Ising asymmetric ladder, with J₁, J₂, J₃, J₄, J₅ and h

Each cell of an infinite asymmetric ladder has spins a and b, each ±1. A prime marks a spin of the previous cell, and a double prime one of the cell before that. The energy is the sum over cells of w = J₁ab + J₂aa′ + J₃bb′ + J₄ba′ + J₅bb″ − h(a + b). Bound the least energy per cell, E₀, over all sequences, for (J₁, J₂, J₃, J₄, J₅, h) = (2, 3, 1, −3, 2, 4), (−6, 5, −5, 5, 3, 2) and (2, −1, 1, 1, 1, 1).

Write a cell (a, b) as U = ++, X = +−, Y = −+ or D = −−. A sequence is a walk v → v′ on 16 states, the last two cells, and w(x) is the cost of appending x. For any function u, u(v′) − u(v) telescopes, so E₀ ≥ min [w + u(v′) − u(v)] over all steps. Any cycle's mean cost is an upper bound, and the best u reaches the minimum mean cycle.

For (2, 3, 1, −3, 2, 4), no step is cheaper than appending X to UY, so E₀ ≥ −2 − 3 − 1 − 3 − 2 = −11. Let fₖ(v) = min [w + fₖ₋₁(v′)], with f₀ = 0, be the least cost of k steps from v.

v | w(U) | w(X) | w(Y) | w(D) | f₁ | f₂ | f₃ | f₄
UU | −3 | 1 | −5 | 7 | −5 | −16 | −23 | −30
UX | −5 | 3 | −7 | 9 | −7 | −14 | −25 | −32
UY | −3 | −11 | 7 | 7 | −11 | −18 | −25 | −36
UD | −5 | −9 | 5 | 9 | −9 | −20 | −27 | −38
XU | −7 | 5 | −9 | 11 | −9 | −20 | −27 | −34
XX | −9 | 7 | −11 | 13 | −11 | −18 | −29 | −36
XY | −7 | −7 | 3 | 11 | −7 | −14 | −23 | −32
XD | −9 | −5 | 1 | 13 | −9 | −18 | −29 | −36
YU | −3 | 1 | −5 | 7 | −5 | −16 | −23 | −30
YX | −5 | 3 | −7 | 9 | −7 | −14 | −25 | −32
YY | −3 | −11 | 7 | 7 | −11 | −18 | −25 | −36
YD | −5 | −9 | 5 | 9 | −9 | −20 | −27 | −38
DU | −7 | 5 | −9 | 11 | −9 | −20 | −27 | −34
DX | −9 | 7 | −11 | 13 | −11 | −18 | −29 | −36
DY | −7 | −7 | 3 | 11 | −7 | −14 | −23 | −32
DD | −9 | −5 | 1 | 13 | −9 | −18 | −29 | −36

Cutting the walk into free pieces of k steps gives E₀ ≥ min fₖ/k = −11, −10, −29/3, −19/2. Karp's algorithm finds the cycle (UYX), which gives E₀ ≤ −25/3, leaving gaps of 13%, 7.8%, 6.3%, 5.5%. Gaps are relative to the full range of the energy per cell, from the minimum to the maximum mean cycle, 64/3. Take u = min [fₖ + (25/3)k] over k = 0 to 4. Then no excess Δ = w + u(v′) − u(v) + 25/3 is negative:

v | u | Δ(U) | Δ(X) | Δ(Y) | Δ(D)
UU | 0 | 16/3 | 28/3 | 2/3 | 32/3
UX | 0 | 0 | 22/3 | 4/3 | 40/3
UY | −8/3 | 8 | 0 | 46/3 | 40/3
UD | −14/3 | 14/3 | 0 | 18 | 18
XU | −10/3 | 14/3 | 50/3 | 0 | 18
XX | −4 | 0 | 46/3 | 4/3 | 64/3
XY | 0 | 4/3 | 4/3 | 26/3 | 44/3
XD | −4 | 0 | 10/3 | 40/3 | 64/3
YU | 0 | 16/3 | 28/3 | 2/3 | 32/3
YX | 0 | 0 | 22/3 | 4/3 | 40/3
YY | −8/3 | 8 | 0 | 46/3 | 40/3
YD | −14/3 | 14/3 | 0 | 18 | 18
DU | −10/3 | 14/3 | 50/3 | 0 | 18
DX | −4 | 0 | 46/3 | 4/3 | 64/3
DY | 0 | 4/3 | 4/3 | 26/3 | 44/3
DD | −4 | 0 | 10/3 | 40/3 | 64/3

Δ vanishes along YX → XU → UY → YX, which repeats (UYX), so E₀ = (3J₄ − J₁ − J₂ − J₃ − J₅ − 2h)/3 = −25/3. No other cycle ties. A cheapest fault, …(UYX) YX (UYX)…, pays 4/3 on YX → XY and 4/3 on XY → YX, or 8/3 in all. Now vary J₃ alone. As E₀ is concave, certificates at the crossings and limits (not shown) prove the whole table.

a ground state | E₀ | range
(UY) | J₃ − 5 | J₃ ≤ −5/2
(UYXY) | −15/2 | −5/2 ≤ J₃ ≤ −3/2
(UYX) | (−24 − J₃)/3 | −3/2 ≤ J₃ ≤ 3
(XY) | −6 − J₃ | J₃ ≥ 3

For (−6, 5, −5, 5, 3, 2), no step is cheaper than appending U to XY, so E₀ ≥ −6 − 5 − 5 − 5 − 3 − 4 = −28.

v | w(U) | w(X) | w(Y) | w(D) | f₁ | f₂ | f₃ | f₄
UU | −2 | 8 | 4 | −10 | −10 | −22 | −30 | −46
UX | 8 | −2 | 14 | −20 | −20 | −38 | −46 | −62
UY | −22 | 8 | 4 | 10 | −22 | −32 | −44 | −52
UD | −12 | −2 | 14 | 0 | −12 | −20 | −36 | −46
XU | −8 | 14 | −2 | −4 | −8 | −24 | −34 | −46
XX | 2 | 4 | 8 | −14 | −14 | −32 | −40 | −56
XY | −28 | 14 | −2 | 16 | −28 | −38 | −50 | −58
XD | −18 | 4 | 8 | 6 | −18 | −26 | −42 | −52
YU | −2 | 8 | 4 | −10 | −10 | −22 | −30 | −46
YX | 8 | −2 | 14 | −20 | −20 | −38 | −46 | −62
YY | −22 | 8 | 4 | 10 | −22 | −32 | −44 | −52
YD | −12 | −2 | 14 | 0 | −12 | −20 | −36 | −46
DU | −8 | 14 | −2 | −4 | −8 | −24 | −34 | −46
DX | 2 | 4 | 8 | −14 | −14 | −32 | −40 | −56
DY | −28 | 14 | −2 | 16 | −28 | −38 | −50 | −58
DD | −18 | 4 | 8 | 6 | −18 | −26 | −42 | −52

So E₀ ≥ min fₖ/k = −28, −19, −50/3, −31/2. Karp's algorithm finds the cycle (UYUD), which gives E₀ ≤ −23/2, leaving gaps of 62%, 28%, 19%, 15%. Gaps are relative to the full range, 53/2. Take u = min [fₖ + (23/2)k] over k = 0 to 4. Then no excess Δ = w + u(v′) − u(v) + 23/2 is negative:

v | u | Δ(U) | Δ(X) | Δ(Y) | Δ(D)
UU | 0 | 19/2 | 7/2 | 5 | 0
UX | −16 | 69/2 | 31/2 | 25 | 0
UY | −21/2 | 0 | 14 | 31/2 | 61/2
UD | −3/2 | 0 | 1 | 21/2 | 11/2
XU | −1 | 9/2 | 21/2 | 0 | 7
XX | −10 | 45/2 | 31/2 | 13 | 0
XY | −33/2 | 0 | 26 | 31/2 | 85/2
XD | −15/2 | 0 | 13 | 21/2 | 35/2
YU | 0 | 19/2 | 7/2 | 5 | 0
YX | −16 | 69/2 | 31/2 | 25 | 0
YY | −21/2 | 0 | 14 | 31/2 | 61/2
YD | −3/2 | 0 | 1 | 21/2 | 11/2
DU | −1 | 9/2 | 21/2 | 0 | 7
DX | −10 | 45/2 | 31/2 | 13 | 0
DY | −33/2 | 0 | 26 | 31/2 | 85/2
DD | −15/2 | 0 | 13 | 21/2 | 35/2

Δ vanishes along UD → DU → UY → YU → UD, which repeats (UYUD), so E₀ = (J₁ − 2J₂ − J₄ − h)/2 = −23/2. No other cycle ties. A cheapest fault, …(UYUD) XDUYUD (UYUD)…, pays 1 on UD → DX. Now vary J₅ alone.

a ground state | E₀ | range
(UY) | J₅ − 12 | J₅ ≤ 1/2
(UYUD) | −23/2 | 1/2 ≤ J₅ ≤ 7/2
(UYUDXD) | (−31 − J₅)/3 | 7/2 ≤ J₅ ≤ 5
(UXDUY) | (−45 − 3J₅)/5 | 5 ≤ J₅ ≤ 25/4
(UUXD) | (−13 − 2J₅)/2 | J₅ ≥ 25/4

For (2, −1, 1, 1, 1, 1), no step is cheaper than appending X to UU, so E₀ ≥ −2 − 1 − 1 − 1 − 1 = −6.

v | w(U) | w(X) | w(Y) | w(D) | f₁ | f₂ | f₃ | f₄
UU | 2 | −6 | 2 | 2 | −6 | −10 | −12 | −16
UX | 0 | −4 | 0 | 4 | −4 | −6 | −10 | −14
UY | 2 | −2 | −2 | 2 | −2 | −6 | −8 | −12
UD | 0 | 0 | −4 | 4 | −4 | −8 | −10 | −14
XU | 0 | −4 | 0 | 4 | −4 | −8 | −10 | −14
XX | −2 | −2 | −2 | 6 | −2 | −6 | −10 | −12
XY | 0 | 0 | −4 | 4 | −4 | −6 | −10 | −12
XD | −2 | 2 | −6 | 6 | −6 | −10 | −12 | −16
YU | 2 | −6 | 2 | 2 | −6 | −10 | −12 | −16
YX | 0 | −4 | 0 | 4 | −4 | −6 | −10 | −14
YY | 2 | −2 | −2 | 2 | −2 | −6 | −8 | −12
YD | 0 | 0 | −4 | 4 | −4 | −8 | −10 | −14
DU | 0 | −4 | 0 | 4 | −4 | −8 | −10 | −14
DX | −2 | −2 | −2 | 6 | −2 | −6 | −10 | −12
DY | 0 | 0 | −4 | 4 | −4 | −6 | −10 | −12
DD | −2 | 2 | −6 | 6 | −6 | −10 | −12 | −16

So E₀ ≥ min fₖ/k = −6, −5, −4, −4. Karp's algorithm finds the cycle (UXX), which gives E₀ ≤ −10/3, leaving gaps of 29%, 18%, 7.1%, 7.1%. Gaps are relative to the full range, 28/3. Take u = min [fₖ + (10/3)k] over k = 0 to 4. Then no excess Δ = w + u(v′) − u(v) + 10/3 is negative:

v | u | Δ(U) | Δ(X) | Δ(Y) | Δ(D)
UU | −10/3 | 16/3 | 0 | 26/3 | 22/3
UX | −2/3 | 8/3 | 0 | 10/3 | 14/3
UY | 0 | 2 | 2/3 | 4/3 | 4
UD | −4/3 | 10/3 | 14/3 | 0 | 16/3
XU | −4/3 | 4/3 | 0 | 14/3 | 22/3
XX | 0 | 0 | 4/3 | 2/3 | 6
XY | −2/3 | 2/3 | 10/3 | 0 | 20/3
XD | −10/3 | 10/3 | 26/3 | 0 | 28/3
YU | −10/3 | 16/3 | 0 | 26/3 | 22/3
YX | −2/3 | 8/3 | 0 | 10/3 | 14/3
YY | 0 | 2 | 2/3 | 4/3 | 4
YD | −4/3 | 10/3 | 14/3 | 0 | 16/3
DU | −4/3 | 4/3 | 0 | 14/3 | 22/3
DX | 0 | 0 | 4/3 | 2/3 | 6
DY | −2/3 | 2/3 | 10/3 | 0 | 20/3
DD | −10/3 | 10/3 | 26/3 | 0 | 28/3

Δ vanishes along XX → XU → UX → XX, which repeats (UXX), so E₀ = (3J₂ − J₁ − J₃ − J₄ − J₅ − 2h)/3 = −10/3. No other cycle ties. A cheapest fault, …(UXX) X (UXX)…, pays 4/3 on XX → XX. Now vary h ≥ 0 alone.

a ground state | E₀ | range
(XXYY) | −3 | 0 ≤ h ≤ 1/2
(UXX) | (−8 − 2h)/3 | 1/2 ≤ h ≤ 2
(UUXX) | −2 − h | 2 ≤ h ≤ 4
(UUX) | (−2 − 4h)/3 | 4 ≤ h ≤ 7
(U) | 4 − 2h | h ≥ 7